Order of two Bloch levels at Γ in a square lattice with plane group p4

A particle in the infinite continuum has H = −∇² + V, with

V = −0.8 C₁ − 0.8 C₂
C₁ = cos 2x + cos 2y
C₂ = cos(2x + y) + cos(x − 2y)

Lengths are in units of a/2π and energies of (2πħ/a)²/2m, for a square of side a. Reciprocal vectors G = (h, j) have integer entries, and |G|² = h² + j².

At Bloch vector k = (0, 0), sector A is odd under (x, y) → (−y, x). Sector B is even under (−y, x). Bound their lowest levels, E_A and E_B, and Δ = E_B − E_A.

Bounds are rounded outwards (lower ones down, upper ones up). Percentages and bounds on Δ come from the printed numbers.

Term by term, V ≥ v = −(0.8×2 + 0.8×2) = −3.2.

Sector A has symmetrized waves of kinetic energy 1, 2, 4, …, of which ten are needed.

function | kinetic energy t | mean square
f₁ = cos x − cos y | 1 | 1
f₂ = sin x sin y | 2 | 1/4
f₃ = cos 2x − cos 2y | 4 | 1
f₄ = cos(2x + y) − cos(x − 2y) | 5 | 1
f₅ = cos(2x − y) − cos(x + 2y) | 5 | 1
f₆ = sin 2x sin 2y | 8 | 1/4
f₇ = cos 3x − cos 3y | 9 | 1
f₈ = cos(3x + y) − cos(x − 3y) | 10 | 1
f₉ = cos(3x − y) − cos(x + 3y) | 10 | 1
f₁₀ = cos(3x + 2y) − cos(2x − 3y) | 13 | 1

C₁f₁ = (1/2) f₁ − (1/2) f₄ − (1/2) f₅ + (1/2) f₇
C₂f₁ = −f₂ − (1/2) f₃ + f₆ + (1/2) f₈
Vf₁ = −0.4 f₁ + 0.8 f₂ + 0.4 f₃ + 0.4 f₄ + 0.4 f₅ − 0.8 f₆ − 0.4 f₇ − 0.4 f₈
C₁f₂ = −f₂ − (1/4) f₈ + (1/4) f₉
C₂f₂ = −(1/4) f₁ − (1/4) f₅ + (1/4) f₇ − (1/4) f₁₀
Vf₂ = 0.2 f₁ + 0.8 f₂ + 0.2 f₅ − 0.2 f₇ + 0.2 f₈ − 0.2 f₉ + 0.2 f₁₀

So f₁ has energy θ = 1 − 0.4 = 0.6, and squared couplings (after normalization) w₂ = 0.8²/4 = 0.16, w₃ = 0.4² = 0.16, w₄ = 0.4² = 0.16, w₅ = 0.4² = 0.16, w₆ = 0.8²/4 = 0.16, w₇ = 0.4² = 0.16 and w₈ = 0.4² = 0.16. Orthogonal to f₁ and f₂, H ≥ t + v ≥ 4 − 3.2 = 0.8. So E = 0.07 is a lower bound if the Schur complement of H − E on f₁ and f₂ is nonnegative. Each other function lowers that by at most the product of its couplings over t + v − E, which leaves [[a, b], [b, c]], with
a = 0.53 − 0.16/0.73 − 0.32/1.73 − 0.16/4.73 − 0.16/5.73 − 0.16/6.73 ≥ 0.04
c = 0.6825 − 0.04/1.73 − 0.04/5.73 − 0.08/6.73 − 0.04/9.73 ≥ 0.636
|b| = |0.2 − 0.08/1.73 − 0.08/5.73 + 0.08/6.73| ≤ 0.152
As a > 0 and ac ≥ b², E_A ≥ 0.07. From above, f₁ + u f₂ has energy (0.6 + 0.4 u + 0.7 u²)/(1 + 0.25 u²), and u = −0.35 gives E_A ≤ 0.53.

Sector B starts at t = 0, 1, 2, …, of which nine are needed.

function | t | mean square
g₁ = 1 | 0 | 1
g₂ = cos x + cos y | 1 | 1
g₃ = cos 2x + cos 2y | 4 | 1
g₄ = cos(2x + y) + cos(x − 2y) | 5 | 1
g₅ = cos(2x − y) + cos(x + 2y) | 5 | 1
g₆ = cos 2x cos 2y | 8 | 1/4
g₇ = cos(3x − 2y) + cos(2x + 3y) | 13 | 1
g₈ = cos 4x + cos 4y | 16 | 1
g₉ = cos(4x + y) + cos(x − 4y) | 17 | 1

C₁g₁ = g₃
C₂g₁ = g₄
Vg₁ = −0.8 g₃ − 0.8 g₄
C₁g₃ = g₁ + 2 g₆ + (1/2) g₈
C₂g₃ = (1/2) g₂ + (1/2) g₅ + (1/2) g₇ + (1/2) g₉
Vg₃ = −0.8 g₁ − 0.4 g₂ − 0.4 g₅ − 1.6 g₆ − 0.4 g₇ − 0.4 g₈ − 0.4 g₉

Here θ = 0, and w₃ = 0.8² = 0.64 and w₄ = 0.8² = 0.64. Keeping g₁ and g₃, with E = −2.23 below 1 − 3.2:
a = 2.23 − 0.64/4.03 ≥ 2.071
c = 6.23 − 0.16/0.03 − 0.16/4.03 − 0.64/7.03 − 0.16/12.03 − 0.16/15.03 − 0.16/16.03 ≥ 0.731
b = −0.8
As a > 0 and ac ≥ b², E_B ≥ −2.23. From above, g₁ + u g₃ has energy (−1.6 u + 4 u²)/(1 + u²), and u = 0.19 gives E_B ≤ −0.15.

So far −2.76 ≤ Δ ≤ −0.22, which already puts B lower. Now let P project on a sector's n functions of least kinetic energy, listed above or not. Ritz's upper bound ignores the rest. Schur's lower bound keeps the couplings to them, but lowers V to −3.2 among them. Aronszajn's lowers W = V + 3.2 ≥ 0 to WP(PWP)⁻¹PW, and also bounds the second level, which Temple's inequality needs.

sector | n | Ritz (upper) | Schur | Aronszajn | Temple | (upper − best lower)/splitting | time
A | 1 | 0.60 | −1.30 | −1.24 | no bound | 263% | 3 ms
A | 3 | 0.49 | 0.24 | 0.26 | −0.11 | 33% | 3 ms
A | 7 | 0.398 | 0.363 | 0.364 | 0.295 | 4.9% | 3 ms
A | 17 | 0.374856 | 0.374756 | 0.374757 | 0.373882 | 0.014% | 4 ms
A | 40 | 0.37476968 | 0.37476965 | 0.37476965 | 0.37476924 | 4.3×10⁻⁶% | 5 ms
B | 1 | 0.00 | −2.21 | −2.21 | no bound | 316% | 3 ms
B | 3 | 0.00 | −0.78 | −0.64 | −10.87 | 91% | 3 ms
B | 7 | −0.313 | −0.330 | −0.328 | −0.555 | 2.1% | 3 ms
B | 16 | −0.32468 | −0.32518 | −0.32517 | −0.34116 | 0.070% | 3 ms
B | 37 | −0.32510925 | −0.32510929 | −0.32510929 | −0.32511166 | 5.7×10⁻⁶% | 3 ms

Hence −0.69987897 ≤ Δ ≤ −0.69987890, and B is lower. Among all the levels at this k (uncertified), E_A is band 3 and E_B is band 1.

First-order perturbation theory gives Δ = −0.6. Second order gives 0.6 − 0.16/1 − 0.16/3 − 0.32/4 − 0.16/7 − 0.16/8 − 0.16/9 ≈ 0.246 for A, which is provably too low, by about 18% of |Δ|. For B it gives 0 − 0.64/4 − 0.64/5 ≈ −0.288, which is provably too high, by about 5.3% of |Δ|.

Against E_A ≈ 0.3748, at n = 7 the Ritz value, 0.3979, is 0.0231 too high and the Schur bound, 0.3634, is 0.0114 too low. The omitted part of the state has mean kinetic energy 10.3 and mean potential −0.01 (uncertified), where the bound assumes −3.2. Giving every omitted function the least of their kinetic energies, 10, makes the Schur bound 0.3614, which multiplies its error by 1.2.